Ground-state bootstrap of an anharmonic well in a magnetic field

A spinless particle of unit mass and charge moves in ℝ², with ħ = 1, in a uniform field B = 2 across the plane. H = ½(p − A)² + V, with A = ½B(−y, x) and
  V = 2x² + 0.25x⁴ − 2y² + y⁴ − 0.1x²y².
Bound the ground energy E₀ on both sides.

Bounds, including those on V and trial energies, are rounded outwards (lower ones down, upper ones up). Widths, growth factors and percentages come from the printed numbers, and keep two significant digits.

Expanded,
  H = 0.5p_x² + 0.5p_y² − xp_y + yp_x + 0.25x⁴ − 0.1x²y² + y⁴ + 2.5x² − 1.5y².
Means are averaged over the symmetries (x, y) → (−x, −y); y → −y with complex conjugation. The equations of motion are
  i[H, x] = p_x + y
  i[H, y] = p_y − x
  i[H, p_x] = p_y − x³ + 0.2xy² − 5x
  i[H, p_y] = −p_x + 0.2x²y − 4y³ + 3y
and stationarity gives
  O = xy: ⟨xp_y⟩ + ⟨yp_x⟩ − ⟨x²⟩ + ⟨y²⟩ = 0
  O = xp_x: ⟨p_x²⟩ + ⟨xp_y⟩ + ⟨yp_x⟩ − ⟨x⁴⟩ + 0.2⟨x²y²⟩ − 5⟨x²⟩ = 0
  O = yp_y: ⟨p_y²⟩ − ⟨xp_y⟩ − ⟨yp_x⟩ + 0.2⟨x²y²⟩ − 4⟨y⁴⟩ + 3⟨y²⟩ = 0
No operator lowers the ground energy, so ⟨O†[H, O]⟩ ≥ 0:
  O = x − iy: −⟨xp_y⟩ + ⟨yp_x⟩ + ⟨x²⟩ + ⟨y²⟩ + 1 ≥ 0
  O = p_x + ip_y: −⟨p_x²⟩ − ⟨p_y²⟩ + ⟨x³p_y⟩ + 0.2⟨x²yp_x⟩ − 0.2⟨xy²p_y⟩ − 4⟨y³p_x⟩ + 5⟨xp_y⟩ + 3⟨yp_x⟩ + 1.4⟨x²⟩ + 5.9⟨y²⟩ + 1 ≥ 0
  O = p_x − ip_y: ⟨p_x²⟩ + ⟨p_y²⟩ − ⟨x³p_y⟩ − 0.2⟨x²yp_x⟩ + 0.2⟨xy²p_y⟩ + 4⟨y³p_x⟩ − 5⟨xp_y⟩ − 3⟨yp_x⟩ + 1.4⟨x²⟩ + 5.9⟨y²⟩ + 1 ≥ 0
  O = p_x − ix: −⟨p_x²⟩ + ⟨xp_y⟩ − ⟨yp_x⟩ − ⟨x⁴⟩ + 0.2⟨x²y²⟩ − 3.5⟨x²⟩ − 0.1⟨y²⟩ + 3 ≥ 0
  O = p_y − iy: −⟨p_y²⟩ + ⟨xp_y⟩ − ⟨yp_x⟩ + 0.2⟨x²y²⟩ − 4⟨y⁴⟩ − 0.1⟨x²⟩ + 9⟨y²⟩ − 1 ≥ 0
Products of x and p are Weyl-ordered.

The lowest Landau level and V ≥ −1.001, which a sum of squares proves, give E₀ ≥ −0.001. With mixed moments, H equals 0.4 + Σ v†Gv, where the positive pivots of G's Gaussian elimination show that it is a sum of squares:
  v = (y², x², 1), G = [1, −0.05, −1.0375; −0.05, 0.25, 0.005; −1.0375, 0.005, 1.142], pivots ≈ 1.0, 0.25, 0.057
    v†Gv = 0.25x⁴ − 0.1x²y² + y⁴ + 0.01x² − 2.075y² + 1.142
  v = (p_y, ip_x, iy, x), G = [0.5, −0.321, −0.462, −0.5; −0.321, 0.5, 0.5, 1.08; −0.462, 0.5, 0.575, 0.986; −0.5, 1.08, 0.986, 2.49], pivots ≈ 0.50, 0.29, 0.0074, 0.030
    v†Gv = 0.5p_x² + 0.5p_y² − xp_y + yp_x + 2.49x² + 0.575y² − 1.542
So E₀ ≥ 0.4.

By themselves, squares O†O with O above weight 2 add nothing, since their leading terms can't cancel. They count in the rows that impose both ⟨O†O⟩ ≥ 0 and ⟨O†[H, O]⟩ ≥ 0. The weights are 1 for x and y and 2 for each momentum. The table has the least and greatest ⟨H⟩ that the constraints allow, for all O up to a weight, from exactly checked semidefinite duals. The width between them is relative to E₀ − min V ≈ 2.20.

constraints | free moments | lower | upper | width | seconds
squares only | 9 | 0.47 | none | — | 0.02
both, weight 2 | 7 | 0.47 | 1.40 | 0.42 | 0.04
both, weight 3 | 15 | 1.157 | 1.38 | 0.10 | 0.09
both, weight 4 | 24 | 1.19611 | 1.216 | 0.0090 | 0.2
both, weight 5 | 39 | 1.1964039 | 1.196420 | 7.3×10⁻⁶ | 0.7
both, weight 6 | 55 | 1.19640699 | 1.19640701 | 9.1×10⁻⁹ | 3

A trial state with 46 oscillator states a mode gives E₀ ≤ 1.19640701. With constraints left out at weight 4, each bound's distance from the opposite end of the best interval, [1.19640699, 1.19640701], grows by the factor in brackets:

restriction | lower | upper
momenta appear in no product | 1.128 (×230) | 1.40 (×10)
no product of two momenta | 1.1934 (×10) | 1.287 (×4.6)
no O above weight 2 mixes variables | 1.1887 (×26) | 1.31 (×5.8)
⟨O†[H, O]⟩ ≥ 0 only to weight 3, stationarity kept | 1.157 (×130) | 1.38 (×9.4)
⟨O†O⟩ only to weight 3 | 1.177 (×65) | 1.31 (×5.8)

With ⟨H⟩ at most the trial state's energy, the constraints bound other means, beside uncertified values.

mean of | certified at weight 4 | an optimum with squares only
L = xp_y − yp_x | [0.2085, 0.2149] | 0.59
x² + y² | [0.7613, 0.7666] | 1.23
x² − y² | [−0.3750, −0.3699] | −0.85
(x² + y²)² | [1.0374, 1.0471] | 1.52

The trial states (x + iy)ᵐ exp(−(x² + y²)/4v) have energies
  m = 0: 0.25/v + v + 3.65v² ≤ 1.460 at v = 0.28
  m = 1: 0.5/v − 1 + 2v + 10.95v² ≤ 2.184 at v = 0.26
At B = 0, weight 4 and a trial state put the ground energy in [0.89827, 0.89868], so the diamagnetic shift is in [0.297726, 0.298138]. Keeping the zero-field state adds B²⟨x² + y²⟩/8 ≈ 0.410, which is 38% above the shift's upper bound. In other fields, at weight 4:

B | E₀ | ⟨xp_y − yp_x⟩
1 | [0.977, 1.010] | [0.082, 0.115]
3 | [1.514, 1.540] | [0.371, 0.459]
4 | [1.892, 1.927] | [0.60, 0.83]